Barta's bound for the XXZ model on a polyhedron of 20 triangles and 2 quadrilaterals

For 14 spins 1/2, H = Σ (−SᵢˣSⱼˣ − SᵢʸSⱼʸ − 0.5 SᵢᶻSⱼᶻ) over 34 bonds: the path 1–2–…–14, 1–4, 1–6, 1–7, 2–4, 2–7, 2–8, 3–9, 3–10, 4–6, 4–10, 5–10, 5–12, 6–14, 7–13, 7–14, 8–13, 9–11, 9–13, 10–12, 11–13, 12–14. Bound the lowest energy E with total Sᶻ = 0, and the step from E to the lowest energy with Sᶻ = 1.

Bounds are rounded outwards (lower ones down, upper ones up) unless marked “about”, and the stars' minima are rounded down. Errors and the step's range come from the printed bounds.

Every exchange element is −1/2, though the graph has odd loops, so E ≥ min Hψ/ψ for any ψ > 0 on the 3432 configurations with 7 spins down. If a counts antiparallel bonds, ψ = 1 has Hψ/ψ = −4.25 − 0.25a. As a is at most 24 and averages 34×2×7×7/(14×13) = 238/13, −10.25 ≤ E ≤ −8.826.

Take ψ = tᵃ with t = 1.05. Exchanging an antiparallel bond's spins adds −½t^(the change in a) to the diagonal energy. The worst configuration at each a:
a | configurations | down spins of the worst | Hψ/ψ
24 | 16 | {3,4,6,7,8,11,12} | 1.75 − ½(6t⁻¹ + 10t⁻² + 8t⁻³) ≥ −9.098
23 | 48 | {4,6…10,12} | 1.5 − ½(t + 3 + 7t⁻¹ + 6t⁻² + 4t⁻³ + t⁻⁴ + t⁻⁵) ≥ −9.111
22 | 192 | {2,3,5,6,7,11,13} | 1.25 − ½(6 + 12t⁻¹ + 4t⁻²) ≥ −9.279
21 | 416 | {1,4,6,8,9,10,12} | 1 − ½(t² + 5t + 5 + 5t⁻¹ + 2t⁻² + 2t⁻³ + t⁻⁵) ≥ −9.220
20 | 488 | {2,5,6,7,8,10,11} | 0.75 − ½(3t² + 4t + 4 + 8t⁻¹ + t⁻²) ≥ −9.267
19 | 552 | {2,4,5,6,8,9,11} | 0.5 − ½(2t³ + 2t² + 4t + 5 + 5t⁻¹ + t⁻²) ≥ −9.195
18 | 556 | {3,5…10} | 0.25 − ½(4t³ + 2t² + 4t + 6 + 2t⁻¹) ≥ −9.221
17 | 448 | {2,4,5,6,8,9,10} | −½(t⁵ + t⁴ + 3t³ + 3t² + 3t + 1 + 2t⁻¹ + t⁻² + 2t⁻³) ≥ −8.981
16 | 300 | {1,4,5,6,8,9,10} | −0.25 − ½(2t⁵ + 4t³ + 4t² + 2t + 2 + 2t⁻¹) ≥ −9.049
15 | 136 | {2…6,8,9} | −0.5 − ½(t⁵ + t⁴ + 4t³ + 4t² + 2t + 1 + 2t⁻¹) ≥ −8.769
14 | 132 | {3,4,5,6,8,9,10} | −0.75 − ½(3t⁵ + 2t⁴ + 5t³ + 2t² + t + t⁻¹) ≥ −8.878
13 | 80 | {2…6,9,10} | −1 − ½(3t⁵ + 2t⁴ + 3t³ + 3t + 2t⁻¹) ≥ −8.394
12 | 52 | {2,3,4,5,8,9,10} | −1.25 − ½(4t⁵ + 4t⁴ + 4t³) ≥ −8.549
10 | 16 | {1,2,4…8} | −1.75 − ½(2t⁶ + 4t⁵ + 4t⁴) ≥ −8.074
So E ≥ −9.279. Raising t worsens the row a = 20, and lowering it a = 22. Numerically, those values of a hold 17% and 8.4% of the true state's weight.

For comparison, a star of d bonds with Sᶻ = m has its lowest level at −Δ/4 − ½√((d+1)²/4 + (Δ² − 1)m²) if |m| ≤ (d − 1)/2, where Δ = −0.5 is the zz coupling. Its polarized states, at Δd/4, lie higher. H is half the sum of the stars of 4, 5 and 6 bonds around every site, with the minima 0.125 − ½√(2.5² − 0.75×0.5²), 0.125 − 6/4 and 0.125 − ½√(3.5² − 0.75×0.5²), so E ≥ ½(−6×1.107 − 4×1.375 − 4×1.612) = −9.295.

The eigenvector certifies −8.93053 ≤ E ≤ −8.93052. Barta's and Rayleigh's bounds, each optimized, with parameters counted after symmetry and errors relative to that upper end:
  tᵃ (1 parameter): −9.268 (3.8%) and −8.920 (0.12%)
  a factor per bond (6 parameters): −9.213 (3.2%) and −8.9216 (0.10%)
  + pairs at distance 2 (16 parameters, 0.1 s): −8.975 (0.50%) and −8.93040 (0.0013%)
  + all pairs (17 parameters, 0.1 s): −8.960 (0.33%) and −8.93047 (<0.001%)
Rayleigh's best t is about 1.066, and at its unrounded value Barta's bound is about −9.4.

With 6 spins down, such functions give [−8.871, −8.83413]. So by them alone the step lies between −8.871 + 8.93047 = 0.05947 and −8.83413 + 8.96 = 0.12587. That sector's eigenvector certifies [−8.83419, −8.83418], and the two eigenvectors narrow the difference to [0.09633, 0.09635].